A sum of squares for the Majorana–Hubbard model on a graph of six sites and seven bonds

The γᵢ are Hermitian, with γᵢγⱼ + γⱼγᵢ = 2δᵢⱼ, and act on 8 states, of both fermion parities. A string is a Hermitian product such as iγ₁γ₂, and squares to 1. Enclose the lowest eigenvalue E₀ of
  (a) H = −iγ₁γ₂ − 2iγ₁γ₃ − 2iγ₂γ₄ + iγ₃γ₄ + iγ₃γ₅ + iγ₄γ₅ + iγ₅γ₆ − 2γ₁γ₂γ₃γ₄
  (b) H = iγ₁γ₂ + iγ₁γ₃ + iγ₂γ₄ + iγ₃γ₄ + iγ₃γ₅ + iγ₄γ₅ + iγ₅γ₆ − γ₁γ₂γ₃γ₄

Bounds are rounded outwards (lower ones down, upper ones up). Unless stated otherwise, percentages come from the rounded numbers as printed.

(a) Giving each term its own lowest eigenvalue, E₀ ≥ −11. The aim is to write the energy as a constant plus squares A†A, whose means cannot be negative. Take
  A₁ = 1 + 6iγ₄γ₅ − γ₃γ₄ − 2γ₄γ₆ + 4iγ₁γ₂γ₃γ₅
    A₁†A₁ = 58 + 12iγ₄γ₅ + 12iγ₃γ₅ + 24iγ₅γ₆ − 48γ₁γ₂γ₃γ₄ − 16iγ₁γ₂γ₃γ₄γ₅γ₆
  A₂ = 5 − 2iγ₁γ₂ − 4iγ₁γ₃ + γ₁γ₅
    A₂†A₂ = 46 − 20iγ₁γ₂ − 40iγ₁γ₃ + 4iγ₂γ₅ + 8iγ₃γ₅
  A₃ = 10γ₄ + (1 + 2i)γ₅ + 8iγ₂ − 4iγ₃
    A₃†A₃ = 185 + 40iγ₄γ₅ − 160iγ₂γ₄ + 80iγ₃γ₄ − 16iγ₂γ₅ + 8iγ₃γ₅
Let W = 10A₁†A₁ + 12A₂†A₂ + 3A₃†A₃, and compare it with the energy term by term:
operator | coefficient in W | in 240H
iγ₁γ₂ | 12·(−20) = −240 | −240
iγ₁γ₃ | 12·(−40) = −480 | −480
iγ₂γ₄ | 3·(−160) = −480 | −480
iγ₃γ₄ | 3·80 = 240 | 240
iγ₃γ₅ | 10·12 + 12·8 + 3·8 = 240 | 240
iγ₄γ₅ | 10·12 + 3·40 = 240 | 240
iγ₅γ₆ | 10·24 = 240 | 240
γ₁γ₂γ₃γ₄ | 10·(−48) = −480 | −480
iγ₁γ₂γ₃γ₄γ₅γ₆ | 10·(−16) = −160 | 0
iγ₂γ₅ | 12·4 + 3·(−16) = 0 | 0
1 | 10·58 + 12·46 + 3·185 = 1687 | 0
So 240H = W − 1687 + 160iγ₁γ₂γ₃γ₄γ₅γ₆. As ⟨W⟩ ≥ 0 and no string's mean exceeds 1 in size, E₀ ≥ (−1687 − 160)/240 = −1847/240 ≥ −7.6959.

For an upper bound, start from the state with iγ₁γ₃ = iγ₂γ₄ = 1, iγ₅γ₆ = −1. With c = cos θ and s = sin θ, U = exp(iθG/2) has U†PU = cP + i·sPG if P anticommutes with G. Apply U in turn for
  G = iγ₁γ₄, c₁ = 15/17, s₁ = 8/17
  G = iγ₃γ₆, c₂ = 40/41, s₂ = 9/41
  G = iγ₄γ₆, c₃ = 40/41, s₃ = 9/41
Only products of the fixed strings have nonzero means in the starting state, so ⟨iγ₁γ₂⟩ = s₁ = 8/17, ⟨iγ₁γ₃⟩ = c₁c₂ = 600/697, ⟨iγ₂γ₄⟩ = c₁c₃ = 600/697, ⟨iγ₃γ₄⟩ = −s₁c₂c₃ = −12800/28577, ⟨iγ₃γ₅⟩ = −s₂ = −9/41, ⟨iγ₄γ₅⟩ = −c₂s₃ = −360/1681, ⟨iγ₅γ₆⟩ = −c₂c₃ = −1600/1681, ⟨γ₁γ₂γ₃γ₄⟩ = c₂c₃ = 1600/1681. This gives ⟨H⟩ = −8/17 − 2·(600/697) − 2·(600/697) − 12800/28577 − 9/41 − 360/1681 − 1600/1681 − 2·(1600/1681) ≤ −7.6509.

Hence −7.6959 ≤ E₀ ≤ −7.6509, a gap of 0.59% of the trial energy's depth below the spectrum's mean (at 0). Numerically (uncertified) E₀ ≈ −7.6598, so the lower bound has 80% of the slack. Of the unrounded lower bound's slack in the ground state, in shares rounded to add up, the squares in turn hold 8%, 58%, 34%, and the leftover terms 0%.

(b) Term by term, E₀ ≥ −8. Take
  A₁ = 6iγ₁γ₃ − 6iγ₂γ₄ − 2γ₁γ₅ + 2γ₂γ₅ + γ₃γ₅ + γ₄γ₅
    A₁†A₁ = 82 − 72γ₁γ₂γ₃γ₄ + 24iγ₃γ₅ + 12iγ₁γ₅ + 24iγ₄γ₅ − 12iγ₂γ₅
  A₂ = 3γ₁ − 3γ₄ + (−1 − i)γ₅ + 3iγ₂ + 3iγ₃
    A₂†A₂ = 38 − 6iγ₁γ₅ + 18iγ₁γ₂ + 18iγ₁γ₃ + 6iγ₄γ₅ + 18iγ₂γ₄ + 18iγ₃γ₄ + 6iγ₂γ₅ + 6iγ₃γ₅
  A₃ = γ₁ − γ₂ + 2γ₃ + 2γ₄ − 6γ₆ + 6iγ₅
    A₃†A₃ = 82 + 12iγ₁γ₅ − 12iγ₂γ₅ + 24iγ₃γ₅ + 24iγ₄γ₅ + 72iγ₅γ₆
Let W = A₁†A₁ + 4A₂†A₂ + A₃†A₃:
operator | in W | in 72H
iγ₁γ₂ | 4·18 = 72 | 72
iγ₁γ₃ | 4·18 = 72 | 72
iγ₂γ₄ | 4·18 = 72 | 72
iγ₃γ₄ | 4·18 = 72 | 72
iγ₃γ₅ | 24 + 4·6 + 24 = 72 | 72
iγ₄γ₅ | 24 + 4·6 + 24 = 72 | 72
iγ₅γ₆ | 72 | 72
γ₁γ₂γ₃γ₄ | −72 | −72
iγ₁γ₅ | 12 + 4·(−6) + 12 = 0 | 0
iγ₂γ₅ | −12 + 4·6 − 12 = 0 | 0
1 | 82 + 4·38 + 82 = 316 | 0
So 72H = W − 316. As ⟨W⟩ ≥ 0, E₀ ≥ −79/18 ≥ −4.3889.

For an upper bound, start from the state with iγ₁γ₃ = iγ₂γ₄ = iγ₅γ₆ = −1. Apply U in turn for
  G = iγ₂γ₅, c₁ = 24/25, s₁ = −7/25
  G = iγ₁γ₅, c₂ = 24/25, s₂ = −7/25
Then ⟨iγ₁γ₂⟩ = ⟨iγ₃γ₄⟩ = 0, ⟨iγ₁γ₃⟩ = −c₂ = −24/25, ⟨iγ₂γ₄⟩ = −c₁ = −24/25, ⟨iγ₃γ₅⟩ = s₂ = −7/25, ⟨iγ₄γ₅⟩ = s₁c₂ = −168/625, ⟨iγ₅γ₆⟩ = −c₁c₂ = −576/625, ⟨γ₁γ₂γ₃γ₄⟩ = c₁c₂ = 576/625. This gives ⟨H⟩ = −24/25 − 24/25 − 7/25 − 168/625 − 576/625 − 576/625 = −4.312.

Hence −4.3889 ≤ E₀ ≤ −4.312, a gap of 1.8% of the trial energy's depth below the spectrum's mean (at 0). Numerically E₀ ≈ −4.3525, so the upper bound has 53% of the slack. The squares hold 34%, 32%, 34%.